Ground state of 27 particles with the logarithmic repulsion −ln r in a 2D harmonic trap

27 identical classical particles move in 2 dimensions, each with the energy U = ρ²/2 at distance ρ from the centre. Each of the 351 pairs adds v = −ln r, with r the straight-line distance. Enclose the lowest energy E₀ over all configurations.

Bounds are rounded outwards (lower ones down, upper ones up). Gaps come from the printed bounds.

The tangent in r² at r = 5.2 gives v ≥ −1.1487 − 0.018492r² (rounded outwards). As Σ_pairs r² ≤ 27 Σρ², each particle is left with U − 0.499284ρ² ≥ 0, and E₀ ≥ −403.2. A regular 27-gon at ρ = 3.61 has the distances 0.838, 1.665, 2.469, 3.24, 3.967, 4.641, 5.252, 5.791, 6.253, 6.63, 6.917, 7.11, 7.208. Unrounded, they give v = 0.177, −0.510, −0.904, −1.18, −1.38, −1.53, −1.66, −1.76, −1.83, −1.89, −1.93, −1.96, −1.98, with U = 6.5161, so E₀ ≤ −319.1.

The best of 600 numerical descents (3 mirror lines), with its particles grouped by ρ, and with distances and energies from the unrounded positions:
particles | ρ | azimuths φ (°) | nearest r | ΣU | Σv within
3 | 1.035 | 48 168 288 | 1.793 | 1.608 | −1.752
9 | 2.46 to 2.73 | 28 69 108 148 189 228 268 309 348 | 1.71 to 1.77 | 31.517 | −44.934
15 | 4.3 to 4.43 | 0 24 48 73 97 120 144 168 193 217 240 264 288 313 337 | 1.71 to 1.87 | 142.375 | −174.855
Pairs between rows add −26.281 (1 with 2), −66.227 (1 with 3), −198.712 (2 with 3). The total, verified and rounded up, gives E₀ ≤ −337.261.

Let K(x, x′) = Σ_m K_m(ρ, ρ′) cos m(φ − φ′). If each K_m is a positive semidefinite form in a few functions of ρ, then Σ_ij K, with i = j included, is a sum of squares. Subtracting it and sharing the one-body terms among the pairs gives E₀ ≥ 351 min [v − 2K(x, x′) + W(x) + W(x′)] with W = [U − K(x, x)]/26. With functions adapted to the trial configuration above, a semidefinite program picks K at sampled positions, and the minimum is then bounded rigorously on small cells, and far out by the growth of U. Its dual, the relaxed optimum, is a pair distribution that no configuration need have. The table gives its (uncertified) particle count and mean ρ in zones cut midway between the rows above. Gaps are relative to 27a|v′(a)| = 27.0, with a = 1.74 the median nearest distance.
functions for m = 0, 1, … | relaxed optimum | lower bound | gap | seconds
4 2 2 1 1 | 5.5 at 1.46, 5 at 2.97, 16.5 at 4.25 | −346.98 | 36% | 5.2
5 3 3 2 2 1 1 1 | 2.68 at 1.28, 7.47 at 2.42, 16.85 at 4.19 | −339.74 | 9.2% | 4.9
6 5 4 4 3 3 2 2 2 1 1 1 | 2.69 at 1.06, 8.29 at 2.5, 16.02 at 4.27 | −337.605 | 1.3% | 7.7
8 7 6 6 5 5 4 4 4 3 3 2 2 2 1 1 1 1 | 3.14 at 1.08, 8.88 at 2.66, 14.98 at 4.35 | −337.326 | 0.24% | 15
11 9 9 8 8 7 7 6 6 6 5 5 4 4 4 3 3 2 2 2 2 1 1 1 | 3.01 at 1.04, 9.02 at 2.65, 14.97 at 4.36 | −337.307 | 0.17% | 29

A harmonic costs nothing on a thin ring where its own sum vanishes. On the trial's largest row, the unrounded angles give Σ_ij cos m(φ − φ′) = 0, 0, 0.06, 0, 0, 0.0005, 0, 0, 0.004, 0, 0, 0.98, 0, 0 for m = 1 to 14. Most of the best kernel's gap of 0.046 is lost in passing from sampled positions to whole cells.

The number n of particles with ρ < 3.5 is 12 in the trial and 12.03 in the best kernel's relaxed optimum. Once n is fixed, pairs with two, one or no particles there can have separate minima. For n = 12 a new kernel gives 66 × (−0.961234) + 180 × (−0.961024) + 105 × (−0.960691) ≥ −337.299. One more kernel is made for n = 0 to 11 together and one for n = 13 to 27 together (98 s in all), and each n takes the best bound from any kernel, the earlier ones included:
n | E, at least
0 to 9 | −337.143
10 | −337.201
11 | −337.260
12 | −337.299
13 | −337.270
14 | −337.223
15 to 27 | −337.176
Bounds above −337.261 rule out all but n = 12 and 13 for a ground state. In all, −337.299 ≤ E₀ ≤ −337.261, a gap of 0.14% against the tangent's 244%.